A local average in the hard-core lattice gas on the quartz net

The infinite quartz net has sites A, B and C in each cell (x,y,z). The bonds are A–B, A–B(−1,0,0), A–C(−1,0,−1), A–C(0,−1,−1), B–C, B–C(0,−1,0) and their translates, where a bare letter means cell 0. Each site holds n = 0 or 1 particles. The Boltzmann weight has a factor (1 − nᵢnⱼ) for each bond and (1/4)^nᵢ for each site. Bound ⟨nᵢ⟩ on site C, averaged over the lattice's symmetries, in any periodic Gibbs state.

Bounds are rounded outwards (lower ones down, upper ones up), and the gaps between them come from the printed numbers.

Averaging over lattice symmetries keeps a state Gibbs. In a Gibbs state any finite set of free sites has Boltzmann probabilities given its boundary (the Dobrushin–Lanford–Ruelle equations), but the boundary's distribution is unknown. So any quantity's average lies between its least and greatest conditional mean, and terms that average to zero by symmetry may be added to it first. The tables give these conditional means, with one boundary state for each distinct row of means, and in each ⟨X⟩ is the wanted average. Boundary states that break an exclusion, or leave the free sites no allowed state, cannot occur and are left out.

Let site 0 = A be free, with the boundary 1 = B, 2 = B(−1,0,0), 3 = C(−1,0,−1), 4 = C(0,−1,−1). Take X = n₀ and Y = (n₁ + n₂ + n₃ + n₄)/4. By symmetry ⟨X⟩ = ⟨Y⟩.
boundary | odds 0:1 | X | Y | X − (4/9)(X − Y) | X − (1/6)(X − Y)
0000 | 4:1 | 1/5 | 0 | 1/9 | 1/6
0001 | 1:0 | 0 | 1/4 | 1/9 | 0.042
0011 | 1:0 | 0 | 1/2 | 0.222 | 0.083
0111 | 1:0 | 0 | 3/4 | 0.333 | 0.125
1111 | 1:0 | 0 | 1 | 0.444 | 1/6
X − (4/9)(X − Y) is least at 0000 and 0001, so ⟨X⟩ ≥ 1/9. X − (1/6)(X − Y) is greatest at 0000 and 1111, so ⟨X⟩ ≤ 1/6.

Let sites 0 = B(−1,0,0) and 1 = A be free, with the boundary 2 = A(−1,0,0), 3 = C(−1,0,0), 4 = C(−1,−1,0), 5 = B, 6 = C(−1,0,−1), 7 = C(0,−1,−1). Take X = (n₀ + n₁)/2, Y = (n₂ + n₃ + n₄ + n₅ + n₆ + n₇)/6, V = (n₀n₅ + n₁n₂)/2 and W = (n₃n₄ + n₆n₇)/2. By symmetry ⟨X⟩ = ⟨Y⟩ and ⟨V⟩ = ⟨W⟩.
boundary | odds 00:01:10 | X | Y | V | W | X − (1/3)(X − Y) + (1/9)(V − W) | X − (2/13)(X − Y) + (1/19)(V − W)
000000 | 4:1:1 | 1/6 | 0 | 0 | 0 | 1/9 | 0.141
000001 | 4:0:1 | 1/10 | 1/6 | 0 | 0 | 0.122 | 0.110
000011 | 4:0:1 | 1/10 | 1/3 | 0 | 1/2 | 0.122 | 0.110
000100 | 4:0:1 | 1/10 | 1/6 | 1/10 | 0 | 0.133 | 0.116
000101 | 4:0:1 | 1/10 | 1/3 | 1/10 | 0 | 0.189 | 523/3705
000111 | 4:0:1 | 1/10 | 1/2 | 1/10 | 1/2 | 0.189 | 0.140
001001 | 1:0:0 | 0 | 1/3 | 0 | 0 | 1/9 | 0.051
001011 | 1:0:0 | 0 | 1/2 | 0 | 1/2 | 1/9 | 0.051
001101 | 1:0:0 | 0 | 1/2 | 0 | 0 | 0.167 | 0.077
001111 | 1:0:0 | 0 | 2/3 | 0 | 1/2 | 0.167 | 0.076
011011 | 1:0:0 | 0 | 2/3 | 0 | 1 | 1/9 | 0.050
011111 | 1:0:0 | 0 | 5/6 | 0 | 1 | 0.167 | 0.076
101101 | 1:0:0 | 0 | 2/3 | 0 | 0 | 0.222 | 0.103
101111 | 1:0:0 | 0 | 5/6 | 0 | 1/2 | 0.222 | 0.102
111111 | 1:0:0 | 0 | 1 | 0 | 1 | 0.222 | 0.101
X − (1/3)(X − Y) + (1/9)(V − W) is least at 000000, 001001 and two other rows, so ⟨X⟩ ≥ 1/9. X − (2/13)(X − Y) + (1/19)(V − W) is greatest at 000101, so ⟨X⟩ ≤ 523/3705.

Using every such identity gives a linear program for the boundary states' probabilities. Each row below adds one set of free sites, which replaces any that it contains. Gaps are relative to |⟨nᵢ⟩|, which is 0.122 at the last row's midpoint.
region added | unknowns | ⟨nᵢ⟩ ≥ | ⟨nᵢ⟩ ≤ | gap | time
each single site | 7 | 0.111 | 0.167 | 46% | <0.01 s
B(−1,0,0), A | 36 | 0.111 | 0.126 | 12% | 0.01 s
A, B, A(1,0,0) | 136 | 0.115 | 0.126 | 9.0% | 0.03 s
C(−1,−1,0), B(−1,0,0), A | 272 | 0.1176 | 0.1258 | 6.7% | 0.08 s
C(−1,0,−1), B(−1,1,−1), A(0,1,−1), A | 664 | 0.1179 | 0.1247 | 5.6% | 0.3 s
C(0,−1,−1), B(0,−1,0), A(1,−1,0), A, B | 1,584 | 0.1203 | 0.1234 | 2.5% | 4 s
C(0,−1,−1), B(0,−1,0), C(0,−1,0), A(1,−1,0), A, B | 1,600 | 0.1203 | 0.1227 | 2.0% | 4 s

In row 4, the range is [0.0000, 0.2001] from one region and its own symmetries alone, [0.1132, 0.1345] with identities between single sites and [0.1176, 0.1258] with those between pairs. With the weight (1/4)^(nᵢ) changed to w^(nᵢ), row 4 gives [0.0679, 0.0691] at w = 1/10, [0.0943, 0.0979] at w = 1/6, [0.1452, 0.1643] at w = 2/5 and [0.1677, 0.2030] at w = 3/5.